Borromean windows of AABC and its parts, in Gaussian wells

Particles move in the three-dimensional continuum at zero total momentum, with H = Σkᵢpᵢ² + gΣxᵢⱼ v(rᵢⱼ), p = −i∇ and v(r) = −exp(−r²). Here k = ħ²/2m is 1/4 for A, 1 for B and 1 for C, and x is 0 for AA, 1 for AB, 1 for AC and 1.3 for BC. Like particles are bosons. For AAB, AAC, ABC and AABC, numbered as written, bound the critical g above which H has negative spectrum. Which can be bound while none of their parts is?

Bounds are rounded outwards (lower ones down, upper ones up), which can only narrow a proved window. The table's ratios come from the printed bounds, and are also rounded outwards.

Counting nodes at zero energy shows that p² + gv first binds at g₀ ∈ [2.684, 2.6841]. So a pair binds at g₀(kᵢ + kⱼ)/x, which is in [3.355, 3.356] for AB, [3.355, 3.356] for AC and [4.129, 4.130] for BC.
If the kinetic energy T is at least Σaᵢⱼpᵢⱼ², with each pᵢⱼ conjugate to rᵢⱼ, then H ≥ 0 for g ≤ g₀ min(a/x). The naive shares (kᵢ + kⱼ)/(number of bodies − 1) drop each pair's overall motion, and Hall and Post's (kᵢ + kⱼ)(mᵢ + mⱼ)/Σm do not. Better still, take a simplex with squared edges Dᵢⱼ, put (Dⱼₗ − Dᵢₗ)/2Dᵢⱼ of each spectator's pₗ into pᵢⱼ, match T whenever pᵢ = −pⱼ and the rest vanish, and tune D until a is nearly proportional to x. Shares and their equations are exact rationals, used unrounded, and decimals of a/x are rounded down. In the other direction, a trial state has negative energy above g = ⟨T⟩/⟨−Σxv⟩.

AAB. For AB, the naive a/x = 5/8 gives 1.677, and Hall and Post's 25/36 gives 1.863. Edges D₁₂ = 300 and D₁₃ = 301 give p₁₂ = (p₁ − p₂)/2 and p₁₃ = (p₁ − p₃)/2 + (1/602)p₂. Matching needs
a₁₂ + 0.4967 a₁₃ ≈ 0.5
(1/4) a₁₂ + 1.2517 a₁₃ ≈ 1.25
so T ≈ 0.004415 p₁₂² + 0.9978 (p₁₃² + p₂₃²). Now a/x ≥ 0.9977, and nothing binds up to 2.677. A Gaussian with ⟨r²⟩ ≈ (3.00, 3.00) has ⟨T⟩ ≤ 1.500 and ⟨Σxv⟩ ≤ −0.3848, so its energy is negative from g = 3.899.

AAC. For AC, the naive a/x = 5/8 gives 1.677, and Hall and Post's 25/36 gives 1.863. Edges D₁₂ = 300 and D₁₃ = 301 give p₁₂ = (p₁ − p₂)/2 and p₁₃ = (p₁ − p₃)/2 + (1/602)p₂. Matching needs
a₁₂ + 0.4967 a₁₃ ≈ 0.5
(1/4) a₁₂ + 1.2517 a₁₃ ≈ 1.25
so T ≈ 0.004415 p₁₂² + 0.9978 (p₁₃² + p₂₃²). Now a/x ≥ 0.9977, and nothing binds up to 2.677. A Gaussian with ⟨r²⟩ ≈ (3.00, 3.00) has ⟨T⟩ ≤ 1.500 and ⟨Σxv⟩ ≤ −0.3848, so its energy is negative from g = 3.899.

ABC. For AB, AC and BC, the naive a/x = (5/8, 5/8, 10/13) gives 1.677, and Hall and Post's (25/24, 25/24, 20/39) gives only 1.376. Edges D₁₂ = 18, D₁₃ = 18 and D₂₃ = 25 give p₁₂ = (p₁ − p₂)/2 + (7/36)p₃, p₁₃ = (p₁ − p₃)/2 + (7/36)p₂ and p₂₃ = (p₂ − p₃)/2. Matching needs
a₁₂ + 0.0934 a₁₃ + (1/4) a₂₃ ≈ 1.25
0.0934 a₁₂ + a₁₃ + (1/4) a₂₃ ≈ 1.25
0.4823 a₁₂ + 0.4823 a₁₃ + a₂₃ ≈ 2
so T ≈ 0.8800 p₁₂² + 0.8800 p₁₃² + 1.151 p₂₃². Now a/x ≥ (0.8800, 0.8800, 0.8855), and nothing binds up to 2.361. A Gaussian with ⟨r²⟩ ≈ (2.73, 2.73, 3.69) has ⟨T⟩ ≤ 2.153 and ⟨Σxv⟩ ≤ −0.6241, so its energy is negative from g = 3.450.

AABC. For AB, AC and BC, the naive a/x = (5/12, 5/12, 20/39) gives 1.118, and Hall and Post's (5/8, 5/8, 4/13) gives only 0.825. Edges D₁₂ = 33, D₁₃ = 39, D₁₄ = 39 and D₃₄ = 49 give p₁₂ = (p₁ − p₂)/2, p₁₃ = (p₁ − p₃)/2 + (1/13)p₂ + (5/39)p₄, p₁₄ = (p₁ − p₄)/2 + (1/13)p₂ + (5/39)p₃ and p₃₄ = (p₃ − p₄)/2. Matching needs
a₁₂ + 0.3580 a₁₃ + 0.3580 a₁₄ ≈ 0.5
(1/4) a₁₂ + 1.3328 a₁₃ + 0.1409 a₁₄ + (1/4) a₃₄ ≈ 1.25
(1/4) a₁₂ + 0.1409 a₁₃ + 1.3328 a₁₄ + (1/4) a₃₄ ≈ 1.25
0.7893 a₁₃ + 0.7893 a₁₄ + a₃₄ ≈ 2
so T ≈ 0.002831 p₁₂² + 0.6944 (p₁₃² + p₂₃²) + 0.6944 (p₁₄² + p₂₄²) + 0.9039 p₃₄². Now a/x ≥ (0.6943, 0.6943, 0.6952), and nothing binds up to 1.863. A Gaussian with ⟨r²⟩ ≈ (2.45, 2.87, 2.87, 3.56) has ⟨T⟩ ≤ 2.750 and ⟨Σxv⟩ ≤ −1.013, so its energy is negative from g = 2.715.

Sums of correlated Gaussians (their number and time in brackets) give upper bounds. The last column is the critical g relative to the g at which one of the cluster's pairs first binds, so it is at most 1.
cluster | critical g ≥ | ≤, small basis | ≤, large basis | ratio
AAB | 2.677 | 3.093 (8, 0.1 s) | 3.084 (32, 0.9 s) | [0.797, 0.920]
AAC | 2.677 | 3.093 (8, 0.1 s) | 3.084 (32, 1 s) | [0.797, 0.920]
ABC | 2.361 | 2.849 (8, 0.1 s) | 2.818 (32, 0.6 s) | [0.703, 0.840]
AABC | 1.863 | 2.351 (10, 0.2 s) | 2.340 (48, 4.3 s) | [0.555, 0.698]
AAB is bound with no bound part for 3.084 < g ≤ 3.355. AAC is bound with no bound part for 3.084 < g ≤ 3.355. ABC is bound with no bound part for 2.818 < g ≤ 3.355. AABC is bound with no bound part for 2.340 < g ≤ 2.361.